Free energy of the spin-½ anisotropic XY ferromagnet in a field on the edge-decorated honeycomb lattice at T = 4

The infinite edge-decorated honeycomb lattice has sites A to E in each cell (x,y). The bonds are A–B, A–C, A–E(0,−1), B–D(−1,0), C–D, D–E and their translates, where a bare letter means cell 0. Each site has Pauli matrices X, Y, Z, and H is the sum of −2 XᵢXⱼ − YᵢYⱼ over bonds and −Zᵢ over sites. Bound f = −T ln tr e^(−H/T) per site.

Bounds are rounded outwards (lower ones down, upper ones up). Gaps and their scale Δ come from the printed numbers, and Δ is rounded up.

Cover the lattice with copies of a tile of N sites. The product of their Gibbs states gives Nf ≤ −T ln tr e^(−H_tile/T) + ⟨cut bonds⟩ (Gibbs–Bogoliubov). For a lower bound, put bonds related by H's symmetries in one class, and divide each coupling in the tile by the share of its class that the tiles keep. H is then the mean of that tiling's symmetric images, and as f is concave in H, Nf is at least the scaled tile's free energy.

The tile 1 = A, 2 = B, 3 = C, 4 = D, 5 = E has the trace e^(2.40) + e^(2.29) + e^(1.67) + e^(1.56) + e^(1.56) + … ≈ 65.55, and the cut bonds average zero, so f ≤ −3.3462. Scaling 1–2, 1–3, 3–4, 4–5 by 3/2 makes the trace e^(3.48) + e^(3.27) + e^(2.43) + e^(2.22) + e^(2) + … ≈ 123.93, so f ≥ −3.8558.

These are the bounds from the most compact tiles found, with times that leave out that search.
N | bonds kept | f ≥ | f ≤ | time
5 | 4 of 6 | −3.8558 | −3.3462 | 0.01 s
10 | 9 of 12 | −3.7586 | −3.3997 | 0.5 s

Now order the sites by y, then x, then letter. Give each a shield, a few earlier sites, and let h be its bonds to earlier sites plus its field. By strong subadditivity, f is at least the mean over sites of ⟨h⟩ − T[S(site and shield) − S(shield)]. Each term alone is at least −T ln λmax(R), where R is e^(−h/T) traced over the site.
A has the earlier neighbour E(0,−1), and R has eigenvalues 2.371, 2.414. Its shield then grows by D(−1,0), E(1,−1), E(−1,0).
B has the earlier neighbours A, D(−1,0), and R has eigenvalues 2.063, 2.340, 3.185, 3.462.
C has the earlier neighbour A, and R has eigenvalues 2.371, 2.414. Its shield then grows by E(1,−1), E(−1,0), E(2,−1).
D has the earlier neighbour C, and R has eigenvalues 2.371, 2.414. Its shield then grows by E(1,−1), E(−1,0), E(2,−1).
E has the earlier neighbour D, and R has eigenvalues 2.371, 2.414. Its shield then grows by E(−1,0), E(2,−1), E(1,−1).
So −(4/5) ln(2.414 × 3.462 × 2.414 × 2.414 × 2.414) gives f ≥ −3.82. The Markov entropy decomposition instead minimizes that mean over density matrices that agree wherever their images under H's symmetries overlap, with shields grown to k sites. Its gap to the best tiling's f ≤ −3.3997 is given relative to Δ = 0.813, the most that the best lower bound lets f lie below −T ln 2.
k | unknown averages | f ≥ | gap/Δ | time
1 | 13 | −3.6714 | 33% | 0.3 s
2 | 53 | −3.5878 | 23% | 0.2 s
3 | 172 | −3.5851 | 23% | 0.3 s
4 | 721 | −3.5846 | 23% | 2 s

These are some uncertified averages in the density matrices that attain those bounds, with a dash where none of them holds the sites.
average | k = 1 | k = 2 | k = 4
⟨XX⟩ on A, B | 0.507 | 0.453 | 0.444
⟨YY⟩ on A, B | 0.226 | 0.221 | 0.224
⟨Z⟩ on A | 0.161 | 0.169 | 0.170
⟨Z⟩ on B | 0.189 | 0.191 | 0.192
⟨XX⟩ on A, D(−1,0) | 0.798 | 0.226 | 0.197
⟨XX⟩ on E(0,−1), D(−1,0) | – | 0.155 | 0.089
⟨XX⟩ on C, E(1,−1) | – | 0.191 | 0.042
⟨XX⟩ on A, E(1,−1) | – | 0.361 | 0.024
⟨XX⟩ on E, E(−1,0) | – | 0.167 | 0.017

For comparison, the high-temperature series −T ln 2 − (7/2)T⁻¹ + (419/60)T⁻³ is no bound. It is set beside the bounds on f here.
T | k = 3 ≥ | tiles ≤ | series
16 | −11.309 | −11.261 | −11.307
8 | −5.974 | −5.880 | −5.969
4 | −3.586 | −3.399 | −3.538
2 | −2.790 | −2.429 | −2.263
1 | −2.705 | −2.151 | 2.790